A sum of squares for the Majorana–Hubbard model on an infinite chain of period three

The γᵢ are Hermitian, with γᵢγⱼ + γⱼγᵢ = 2δᵢⱼ, and both fermion parities are allowed. A string is a Hermitian product such as iγ₁γ₂, and squares to 1. H is the sum of h over all shifts of the site numbers by multiples of 3. Enclose the ground-state energy per cell, e₀, for
  (a) h = 3iγ₁γ₂ − 2iγ₂γ₃ − 2iγ₃γ₄ − 2γ₂γ₃γ₄γ₅
  (b) h = iγ₁γ₂ + 2iγ₂γ₃ + 2iγ₃γ₄ + γ₂γ₃γ₄γ₅ + γ₃γ₄γ₅γ₆

Bounds are rounded outwards (lower ones down, upper ones up). Unless stated otherwise, percentages come from the rounded numbers as printed.

(a) Giving each term its own lowest eigenvalue, e₀ ≥ −9. The aim is to write the energy as a constant plus squares A†A, whose means cannot be negative. H is unchanged by shifts. Average the ground state over them, and write ≃ between operators that then have equal means. Take
  A₁ = 5 + 5iγ₂γ₃ − 2iγ₃γ₄ + 9iγ₄γ₅ + 3γ₁γ₃ + 5γ₄γ₆ − γ₅γ₇
    A₁†A₁ = 170 + 50iγ₂γ₃ − 20iγ₃γ₄ + 90iγ₄γ₅ − 90γ₂γ₃γ₄γ₅ + 30iγ₁γ₂ + 12iγ₁γ₄ − 20iγ₃γ₆ − 90iγ₅γ₆ − 18iγ₄γ₇ − 30γ₁γ₃γ₄γ₆ + 6γ₁γ₃γ₅γ₇ − 10γ₄γ₅γ₆γ₇ ≃ 170 − 40iγ₂γ₃ − 20iγ₃γ₄ + 120iγ₁γ₂ − 90γ₂γ₃γ₄γ₅ − 6iγ₁γ₄ − 20iγ₃γ₆ − 30γ₁γ₃γ₄γ₆ + 6γ₁γ₃γ₅γ₇ − 10γ₁γ₂γ₃γ₄
  A₂ = 5 − 10iγ₅γ₆ − γ₁γ₃ + 2γ₃γ₅ − γ₄γ₆ − 7γ₅γ₇ − 3iγ₁γ₃γ₄γ₅
    A₂†A₂ = 189 − 100iγ₅γ₆ + 40iγ₃γ₆ + 26iγ₄γ₅ − 140iγ₆γ₇ + 58γ₁γ₃γ₄γ₆ − 14γ₁γ₃γ₅γ₇ − 4γ₃γ₄γ₅γ₆ + 12iγ₁γ₄ + 14γ₄γ₅γ₆γ₇ ≃ 189 − 100iγ₂γ₃ + 40iγ₃γ₆ + 26iγ₁γ₂ − 140iγ₃γ₄ + 58γ₁γ₃γ₄γ₆ − 14γ₁γ₃γ₅γ₇ − 4γ₃γ₄γ₅γ₆ + 12iγ₁γ₄ + 14γ₁γ₂γ₃γ₄
Let W = 2A₁†A₁ + A₂†A₂, and compare it with the energy term by term:
operator | coefficient in W | in 90h
iγ₁γ₂ | 2·120 + 26 = 266 | 270
iγ₂γ₃ | 2·(−40) − 100 = −180 | −180
iγ₃γ₄ | 2·(−20) − 140 = −180 | −180
γ₂γ₃γ₄γ₅ | 2·(−90) = −180 | −180
iγ₁γ₄ | 2·(−6) + 12 = 0 | 0
iγ₃γ₆ | 2·(−20) + 40 = 0 | 0
γ₁γ₃γ₄γ₆ | 2·(−30) + 58 = −2 | 0
γ₁γ₃γ₅γ₇ | 2·6 − 14 = −2 | 0
γ₁γ₂γ₃γ₄ | 2·(−10) + 14 = −6 | 0
γ₃γ₄γ₅γ₆ | −4 | 0
1 | 2·170 + 189 = 529 | 0
So 90h ≃ W − 529 + 4iγ₁γ₂ + 2γ₁γ₃γ₄γ₆ + 2γ₁γ₃γ₅γ₇ + 6γ₁γ₂γ₃γ₄ + 4γ₃γ₄γ₅γ₆. As ⟨W⟩ ≥ 0 and no string's mean exceeds 1 in size, e₀ ≥ (−529 − 4 − 2 − 2 − 6 − 4)/90 = −547/90 ≥ −6.0778.

For an upper bound, start from the uniform mixture with iγ₃γ₄ = γ₂γ₃γ₄γ₅ = iγ₆γ₇ = 1, repeated every six sites. With c = cos θ and s = sin θ, U = exp(iθG/2) has U†PU = cP + i·sPG if P anticommutes with G. Apply U, with all its repeats, in turn for
  G = iγ₃γ₅, c₁ = 3/5, s₁ = 4/5
  G = iγ₆γ₈, c₂ = 15/17, s₂ = 8/17
  G = γ₂γ₃γ₄γ₆, c₃ = 24/25, s₃ = −7/25
Only products of the fixed strings have nonzero means in the starting state, so ⟨iγ₁γ₂⟩ = −s₂c₃ = −192/425, ⟨iγ₂γ₃⟩ = s₁c₂ = 12/17, ⟨iγ₃γ₄⟩ = c₁ = 3/5, ⟨γ₂γ₃γ₄γ₅⟩ = ⟨iγ₆γ₇⟩ = c₂c₃ = 72/85, ⟨iγ₄γ₅⟩ = −s₁c₃ = −96/125, ⟨iγ₅γ₆⟩ = −c₂s₃ = 21/85, ⟨γ₅γ₆γ₇γ₈⟩ = −c₂s₂c₃s₃ = 4032/36125. The terms of h and of its shift by 3 give e₀ ≤ [3·(−192/425) − 2·(12/17) − 2·(3/5) − 2·(72/85) + 3·(−96/125) − 2·(21/85) − 2·(72/85) − 2·(4032/36125)]/2 ≤ −5.1883.

Hence −6.0778 ≤ e₀ ≤ −5.1883, a gap of 17% of the trial energy's depth below the spectrum's mean (at 0). A ring of 18 sites gives −5.529 (uncertified). Of the unrounded lower bound's slack in that ring, in shares rounded to add up, the squares in turn hold 21%, 47%, and the leftover terms 32%.

(b) Term by term, e₀ ≥ −7. Average as before. Take
  A₁ = 4 − 2iγ₃γ₄ + 9iγ₅γ₆ − 8γ₅γ₇ − 3iγ₅γ₈
    A₁†A₁ = 174 − 16iγ₃γ₄ + 72iγ₅γ₆ − 24iγ₅γ₈ + 36γ₃γ₄γ₅γ₆ − 12γ₃γ₄γ₅γ₈ + 144iγ₆γ₇ + 48iγ₇γ₈ ≃ 174 + 128iγ₃γ₄ + 72iγ₂γ₃ − 24iγ₂γ₅ + 36γ₃γ₄γ₅γ₆ − 12γ₃γ₄γ₅γ₈ + 48iγ₁γ₂
  A₂ = 4 + 3γ₂γ₃γ₄γ₅ + 2γ₃γ₄γ₅γ₆ + 2iγ₅γ₆ + 2γ₆γ₈
    A₂†A₂ = 37 + 24γ₂γ₃γ₄γ₅ + 16γ₃γ₄γ₅γ₆ + 16iγ₅γ₆ − 8iγ₃γ₄ + 8γ₃γ₄γ₅γ₈ + 8iγ₅γ₈ ≃ 37 + 24γ₂γ₃γ₄γ₅ + 16γ₃γ₄γ₅γ₆ + 16iγ₂γ₃ − 8iγ₃γ₄ + 8γ₃γ₄γ₅γ₈ + 8iγ₂γ₅
  A₃ = 4γ₅ − iγ₂ − 2iγ₄ + 2iγ₆ + 2γ₆γ₇γ₈
    A₃†A₃ = 29 + 8iγ₂γ₅ + 16iγ₄γ₅ + 16iγ₅γ₆ + 16γ₅γ₆γ₇γ₈ − 8iγ₇γ₈ ≃ 29 + 8iγ₂γ₅ + 8iγ₁γ₂ + 16iγ₂γ₃ + 16γ₂γ₃γ₄γ₅
Let W = 2A₁†A₁ + 3A₂†A₂ + 3A₃†A₃:
operator | in W | in 120h
iγ₁γ₂ | 2·48 + 3·8 = 120 | 120
iγ₂γ₃ | 2·72 + 3·16 + 3·16 = 240 | 240
iγ₃γ₄ | 2·128 + 3·(−8) = 232 | 240
γ₂γ₃γ₄γ₅ | 3·24 + 3·16 = 120 | 120
γ₃γ₄γ₅γ₆ | 2·36 + 3·16 = 120 | 120
iγ₂γ₅ | 2·(−24) + 3·8 + 3·8 = 0 | 0
γ₃γ₄γ₅γ₈ | 2·(−12) + 3·8 = 0 | 0
1 | 2·174 + 3·37 + 3·29 = 546 | 0
So 120h ≃ W − 546 + 8iγ₃γ₄. Thus e₀ ≥ (−546 − 8)/120 = −277/60 ≥ −4.6167.

For an upper bound, start from the uniform mixture with iγ₃γ₄ = iγ₆γ₇ = γ₅γ₆γ₇γ₈ = −1, repeated every six sites. Apply U, with all its repeats, in turn for
  G = iγ₆γ₈, c₁ = 3/5, s₁ = −4/5
  G = iγ₂γ₄, c₂ = 15/17, s₂ = 8/17
  G = γ₄γ₆γ₇γ₈, c₃ = 40/41, s₃ = 9/41
Then ⟨iγ₁γ₂⟩ = ⟨γ₃γ₄γ₅γ₆⟩ = s₁c₂ = −12/17, ⟨iγ₂γ₃⟩ = −s₂c₃ = −320/697, ⟨iγ₃γ₄⟩ = ⟨γ₅γ₆γ₇γ₈⟩ = −c₂c₃ = −600/697, ⟨γ₂γ₃γ₄γ₅⟩ = −c₂s₂c₃s₃ = −43200/485809, ⟨iγ₄γ₅⟩ = −c₂s₃ = −135/697, ⟨iγ₅γ₆⟩ = s₁c₃ = −32/41, ⟨iγ₆γ₇⟩ = −c₁ = −3/5, ⟨γ₆γ₇γ₈γ₉⟩ = −c₁s₂c₃ = −192/697. The terms of h and of its shift by 3 give e₀ ≤ [−12/17 + 2·(−320/697) + 2·(−600/697) − 43200/485809 − 12/17 − 135/697 + 2·(−32/41) + 2·(−3/5) − 600/697 − 192/697]/2 ≤ −4.1157.

Hence −4.6167 ≤ e₀ ≤ −4.1157, a gap of 12% of the trial energy's depth below the spectrum's mean (at 0). A ring of 18 sites gives −4.261. The squares hold 17%, 50%, 27%, and the leftover terms 6%.